Forces and potentials from energy bounds for ¹Σ⁺ and ³Σ⁺ in BeLiH⁶⁺ (line, R = 1.5 bohr)

Two electrons move in the continuum around fixed nuclei: Li, Be and H lie on a line in that order, with spacing R, where R = 1.5. In atomic units Ĥ = h₁ + h₂ + 1/r₁₂, with h = −∇²/2 − 3/r_Li − 4/r_Be − 1/r_H. Energies omit the nuclear repulsion, 4/1.5 + 12/1.5 + 3/3 ≈ 11.667. The point group is C∞v, of whose rotations about the z axis only multiples of 45° are used to sort the states. In each of the sectors ¹Σ⁺ (totally symmetric) and ³Σ⁺, the levels are E₀ ≤ E₁ ≤ …, with each multiplet counted once. What does an enclosure of E₀ prove about the exact state?

Bounds are rounded outwards (lower ones and ρ down, upper ones up), and the factor 2λ + 2c − s is rounded up. Relative widths come from the printed numbers.

Certified lower bounds on the levels of h include −10.691 (1σ), −7.545 (2σ), −4.434 (3σ) and −4.130 (4σ). Their sums bound the levels of Ĥ, as the repulsion is positive. Bazley's projection, 1/r₁₂ ≥ (Q r₁₂ Q)⁻¹ with Q spanned by the pairs of 40 orbitals, restores part of it:

sector | some low configurations without repulsion | Bazley's E₀ ≥ | Bazley's E₁ ≥
¹Σ⁺ | (1σ)² −21.382, 1σ 2σ −18.236, 1σ 3σ −15.125 | −19.271 | −17.480
³Σ⁺ | 1σ 2σ −18.236, 1σ 3σ −15.125, 1σ 4σ −14.821 | −17.536 | −14.238

A normalized ψ of K correlated Gaussians has λ = ⟨Ĥ⟩ and r = (Ĥ − λ)ψ. Even with half its kinetic energy, h is certified to stay above −21. So with T the electrons' kinetic energy and any s > 0, Ĥ + c ≥ (T + s)/2 for c = 42 + s/2. Given ρ ≤ E₁ and μ ≥ ⟨r|(Ĥ + c)⁻¹|r⟩, the weighted Temple inequality bounds λ − E₀ by ε = μ(ρ + c)/(ρ − λ). Where Bazley's bound on E₀ is closer, ε is the distance to that. The part χ of ψ orthogonal to the exact state lies above ρ and has ⟨χ|Ĥ − E₀|χ⟩ ≤ ε, so ‖χ‖² ≤ b = ε/(ρ − λ) and ⟨χ|T|χ⟩ ≤ τ = 2ε + (2λ + 2c − s)b. By hydrogen's inequality ⟨χ|1/r|χ⟩ ≤ ‖χ‖‖∇χ‖, its 1/r₁₂ is at most √(bτ), and its Σ1/r over both electrons twice that. For an operator A ≥ 0, √⟨A⟩ obeys the triangle inequality, so the exact mean lies between the two values (√⟨ψ|A|ψ⟩ ± √⟨χ|A|χ⟩)², once the larger is divided by 1 − b. Each step is rounded outwards, with μ covering the rounding of λ, and each ± has one more unit in its last digit for the rounding of the root before it.

¹Σ⁺ has ρ = −17.48, s = 10 and c = 47. Some smaller bases give:

K | λ | μ | ε | b | τ | √(T in ψ) ± √τ | exact T
32 | −19.0504 | 0.00236 | 0.0444 | 0.0283 | 1.39 | 3.66 ± 1.19 | [6, 25]
64 | −19.05131 | 0.000232 | 0.00436 | 0.00278 | 0.137 | 3.657 ± 0.372 | [10.7, 16.3]
128 | −19.051400 | 1.65×10⁻⁵ | 0.000310 | 0.000198 | 0.00971 | 3.6568 ± 0.0987 | [12.6, 14.2]

At K = 256 (52 s), λ = −19.0514058 and μ = 2.00×10⁻⁶. Rounding up, ε = 0.0000376, b = 0.0000376/1.5714058 = 2.40×10⁻⁵, τ = 2·0.0000376 + 45.90·2.40×10⁻⁵ = 0.00118 and √(bτ) = 0.000169.

A | mean in ψ | its root ± √(bound in χ) | exact mean | relative width
T | 13.37184 | 3.6568 ± 0.0345 | [13.12, 13.63] | 3.8%
1/r₁₂ | 2.12058 | 1.4562 ± 0.0131 | [2.082, 2.159] | 3.6%
Σ1/r_Li | 1.44015 | 1.2001 ± 0.0185 | [1.396, 1.486] | 6.2%
Σ1/r_Be | 7.23027 | 2.6889 ± 0.0185 | [7.13, 7.34] | 2.9%
Σ1/r_H | 1.30228 | 1.1412 ± 0.0185 | [1.260, 1.345] | 6.5%

³Σ⁺ has ρ = −14.238, s = 10 and c = 47. Some smaller bases give:

K | λ | μ | ε | b | τ | √(T in ψ) ± √τ | exact T
32 | −17.5152 | 0.00233 | 0.0208 | 0.00635 | 0.353 | 3.558 ± 0.596 | [8.7, 17.4]
64 | −17.51619 | 0.000234 | 0.00234 | 0.000714 | 0.0397 | 3.557 ± 0.201 | [11.2, 14.2]
128 | −17.516285 | 1.84×10⁻⁵ | 0.000184 | 5.62×10⁻⁵ | 0.00313 | 3.5575 ± 0.0561 | [12.25, 13.06]

At K = 256 (50 s), λ = −17.5162910 and μ = 2.82×10⁻⁶. Rounding up, ε = 0.0000282, b = 0.0000282/3.2782910 = 8.61×10⁻⁶, τ = 2·0.0000282 + 48.97·8.61×10⁻⁶ = 0.000479 and √(bτ) = 6.43×10⁻⁵.

A | mean in ψ | its root ± √(bound in χ) | exact mean | relative width
T | 12.65569 | 3.5575 ± 0.0220 | [12.49, 12.82] | 2.6%
1/r₁₂ | 0.694275 | 0.83323 ± 0.00803 | [0.680, 0.708] | 4.0%
Σ1/r_Li | 3.66240 | 1.9137 ± 0.0115 | [3.618, 3.707] | 2.4%
Σ1/r_Be | 4.71777 | 2.1720 ± 0.0115 | [4.667, 4.768] | 2.1%
Σ1/r_H | 1.00799 | 1.0040 ± 0.0115 | [0.985, 1.032] | 4.7%

The total energy E is E₀ ∈ [λ − ε, λ] plus the centres' own [11.6666, 11.6667]. The virial theorem gives the force on a uniform stretch, −R dE/dR = E + ⟨T⟩:

state | E | E + ⟨T⟩ | dE/dR | the frame tends to
¹Σ⁺ | [−7.3849, −7.3847] | [5.7351, 6.2453] | [−4.17, −3.82] | expand
³Σ⁺ | [−5.8498, −5.8495] | [6.6402, 6.9705] | [−4.65, −4.42] | expand

The exact means are ordered as follows.
T: ³Σ⁺ < ¹Σ⁺
1/r₁₂: ³Σ⁺ < ¹Σ⁺
Σ1/r_Li: ¹Σ⁺ < ³Σ⁺
Σ1/r_Be: ³Σ⁺ < ¹Σ⁺
Σ1/r_H: ³Σ⁺ < ¹Σ⁺